The transverse-field Ising model on an elongated triangular pyramid, at Γ = 3

With Pauli matrices on 7 sites, H = C − Γ Σ Xᵢ and C = Σ J ZᵢZⱼ over 12 bonds:
J = −1 on 1–2, 1–3, 1–4, 1–7, 2–3, 2–5, 2–7, 3–6, 3–7, 4–5, 4–6, 5–6
Bound the lowest energy E₀.

Bounds are rounded outwards (lower ones down, upper ones up), and the values g(b) are rounded down before they are summed. Errors come from the printed bounds.

C is least, −12, in 2 configurations, such as all up. So −12 − 7×3 = −33 ≤ E₀ ≤ −21, the energy with every X = 1. Give each site half of its bonds' energy, of size at most ½Σ|J|. Xᵢ anticommutes with that, so E₀ ≥ −4×√(3² + 1.5²) − 3×√(3² + 2²) ≥ −24.234.

No off-diagonal element is positive, so E₀ ≥ min Hψ/ψ over configurations, for any ψ > 0 (Barta). Take ψ = r^(C/2) with r = 0.832. If flipping site i raises C by 2bᵢ, then Hψ/ψ = Σ g(bᵢ) with g(b) = −b/2 − 3×0.832ᵇ, which is at least −3.438 at b = 4, −3.228 at 3, −3.077 at 2, −2.996 at 1, −3 at 0, −3.106 at −1, −3.334 at −2, −3.709 at −3, −4.261 at −4. The worst configuration at each value of C:
C | configurations | down spins of the worst | Hψ/ψ
−12 | 2 | {} | 3g(4) + 4g(3) ≥ −23.226
−6 | 10 | {4} | 2g(4) + g(3) + g(2) + 2g(1) + g(−3) ≥ −22.882
−4 | 12 | {1} | 2g(3) + 2g(2) + 2g(1) + g(−4) ≥ −22.863
−2 | 18 | {1,2,4,5,6} | 2g(3) + g(1) + 2g(0) + g(−1) + g(−2) ≥ −21.892
0 | 32 | {1…5} | 2g(2) + 2g(1) + g(0) + 2g(−3) ≥ −22.564
2 | 30 | {2,4} | g(2) + 2g(1) + g(0) + g(−1) + g(−3) + g(−4) ≥ −23.145
4 | 18 | {3,4,5} | g(1) + 2g(0) + 2g(−1) + g(−3) + g(−4) ≥ −23.178
6 | 6 | {2,3,4} | 3g(−1) + 3g(−2) + g(−3) ≥ −23.029
So Barta's bound is E₀ ≥ −23.226.

The eigenvector certifies −22.36811 ≤ E₀ ≤ −22.36810. It has mean X ≈ 0.91, and weight ≈ 0.15 on the 2 minima of C. Optimized Barta and Rayleigh bounds, with sizes counted after symmetry, and errors from that upper end relative to the 1.3681 that it gains below −21:
  log ψ ∝ C (1 parameter): −23.203 (61%) and −22.327 (3.0%)
  a weight per bond (4 parameters): −23.033 (49%) and −22.328 (2.9%)
  + ZᵢZⱼ at distance 2 (6 parameters): −22.571 (15%) and −22.3665 (0.12%)
  + any function of each bᵢ (10 parameters): −22.410 (3.1%) and −22.36793 (0.012%)
Minimizing ⟨H⟩ subject only to ⟨O†O⟩ ≥ 0 needs no enumeration. It gives −22.472 (7.6%; 21 moments) with O spanned by 1 and single Paulis, −22.472 (7.6%; 43 moments) with bond ZZ too and −22.3693 (0.088%; 207 moments, 0.2 s) with all bond strings.

The two simple lower bounds at other fields, each retuned:
Γ | anticommutation ≥ | r | Barta ≥ | E₀ ≤
0.25 | −12.13 | 0.43 | −12.11 | −12.06
1 | −13.92 | 0.618 | −13.39 | −13.05
10 | −71.05 | 0.9493 | −70.59 | −70.32